Ground-state bootstrap of two planar rotors with ferromagnetic coupling

The angles φⱼ have period 2π, and nⱼ = −i ∂/∂φⱼ has no cut-off. H = n₁² + n₂² + V, with
  V = −6 cos φ₁ − 6 cos φ₂ + 4 cos 2φ₁ − 0.5 cos(φ₁ − φ₂) + 4 cos 2φ₂.
Bound the ground energy E₀ on both sides.

Bounds, including derived ones, are rounded outwards (lower ones down, upper ones up). Gaps and growth factors come from the printed numbers.

The ground state is invariant under (φ₁, φ₂) → (−φ₁, −φ₂) and (φ₁, φ₂) → (φ₂, φ₁). For an angle θ, write i[H, θ] = 2κm with [θ, m] = i, and V′ = i[m, V]. The stationarity of m sin tθ is the recursion 2κt⟨m cos tθ m⟩ = ⟨V′ sin tθ⟩ − ½κt³⟨cos tθ⟩. For instance, at t = 1:
  θ = 2φ₁: κ = 4, m = 0.5n₁, V′ = 3 sin φ₁ − 4 sin 2φ₁ + 0.25 sin(φ₁ − φ₂)
    ⟨m cos θ m⟩ = (−16 + 12⟨cos φ₁⟩ − 16⟨cos 2φ₁⟩ + ⟨cos(φ₁ + φ₂)⟩ − 12⟨cos 3φ₁⟩ + 16⟨cos 4φ₁⟩ − ⟨cos(3φ₁ − φ₂)⟩)/64
  θ = φ₁: κ = 1, m = n₁, V′ = 6 sin φ₁ − 8 sin 2φ₁ + 0.5 sin(φ₁ − φ₂)
    ⟨m cos θ m⟩ = 1.5 − 2.25⟨cos φ₁⟩ + 0.125⟨cos φ₂⟩ − 1.5⟨cos 2φ₁⟩ + 2⟨cos 3φ₁⟩ − 0.125⟨cos(2φ₁ − φ₂)⟩
  θ = φ₁ − φ₂: κ = 2, m = 0.5n₁ − 0.5n₂, V′ = 3 sin φ₁ − 3 sin φ₂ − 4 sin 2φ₁ + 0.5 sin(φ₁ − φ₂) + 4 sin 2φ₂
    ⟨m cos θ m⟩ = (1 + 6⟨cos φ₁⟩ + 6⟨cos φ₂⟩ − 16⟨cos(φ₁ + φ₂)⟩ − 4⟨cos(φ₁ − φ₂)⟩ − 6⟨cos(2φ₁ − φ₂)⟩ − 6⟨cos(φ₁ − 2φ₂)⟩ + 8⟨cos(3φ₁ − φ₂)⟩ − ⟨cos(2φ₁ − 2φ₂)⟩ + 8⟨cos(φ₁ − 3φ₂)⟩)/16

For a real periodic F, H is the local energy ε = (H exp F)/exp F plus a positive form in the operators ∂ⱼ − ∂ⱼF. Take
  F = 1.1 cos φ₁ + 1.1 cos φ₂ − 0.5 cos 2φ₁ + 0.2 cos(φ₁ − φ₂) − 0.5 cos 2φ₂
  ∂₁F = −1.1 sin φ₁ + sin 2φ₁ − 0.2 sin(φ₁ − φ₂)
  ∂₂F = −1.1 sin φ₂ + 0.2 sin(φ₁ − φ₂) + sin 2φ₂
  ε = −2.25 − 4.02 cos φ₁ − 4.02 cos φ₂ + 2.605 cos 2φ₁ + 0.4 cos(φ₁ + φ₂) − 0.1 cos(φ₁ − φ₂) + 2.605 cos 2φ₂ − 1.1 cos 3φ₁ + 0.22 cos(2φ₁ − φ₂) + 0.22 cos(φ₁ − 2φ₂) − 1.1 cos 3φ₂ + 0.5 cos 4φ₁ − 0.2 cos(3φ₁ − φ₂) + 0.04 cos(2φ₁ − 2φ₂) − 0.2 cos(φ₁ − 3φ₂) + 0.5 cos 4φ₂
A sum of squares proves ε ≥ −7.26, so E₀ ≥ −7.26.

At level L, an operator O combines products of up to L of V's exponentials, and of up to L − 1 with one nⱼ. Every state has ⟨O†O⟩ ≥ 0, and the ground state is stationary and has ⟨O†[H, O]⟩ ≥ 0 too. The least and greatest ⟨H⟩ that they allow bound E₀, by exactly checked semidefinite duals. The gap is from the lower bound to the best trial energy, relative to the zero-point energy, E₀ − min V ≈ 4.06.

L | operators | lower, from ⟨O†O⟩ alone | lower | upper | gap | seconds
1 | 13 | −7.12 | −6.90 | none | 0.053 | 0.1
2 | 59 | −6.702 | −6.6882 | −5.97 | 6.3×10⁻⁴ | 0.6
3 | 153 | −6.6873 | −6.685651 | −6.23 | 5.2×10⁻⁶ | 11

Trial states give E₀ ≤ −6.640 (a product state) and E₀ ≤ −6.685630 (all |nⱼ| ≤ 15). With constraints left out at level 2:

restriction | lower | distance from the best trial energy grows by
no exponential multiplies an nⱼ | −6.717 | ×12
⟨O†[H, O]⟩ ≥ 0 only at level 1, stationarity kept | −6.698 | ×4.8
no new operator uses 2φ₁ or 2φ₂ | −6.737 | ×20
no new operator uses φ₁ or φ₂ | −6.710 | ×9.5
no new operator uses φ₁ − φ₂ | −6.6888 | ×1.2

The constraints bound other means too. The last two columns are uncertified.

mean of | certified at level 2, with ⟨H⟩ ≤ the trial energy | an optimum of ⟨O†O⟩ ≥ 0 at level 1 | product state
cos(φ₁ − φ₂) | [0.470, 0.533] | 0.59 | 0.33
cos 2φ₁ | [−0.109, −0.084] | −0.25 | −0.077
cos φ₁ | [0.556, 0.569] | 0.50 | 0.57
n₁² | [0.523, 0.565] | 0.60 | 0.51
n₁n₂ | [−0.064, −0.049] | −0.019 | 0 within 10⁻⁴

O = −sin φ₁ − sin φ₂ has zero mean, ⟨O[H, O]⟩ ≤ 0.916 and ⟨O²⟩ ≥ 1.379, so E₁ − E₀ ≤ 0.665 (diagonalization gives 0.579). The harmonic approximation min V + ½Σω, with min V ≈ −10.75 and ω ≈ 5.24, 5.43, gives −5.415, which is provably too high.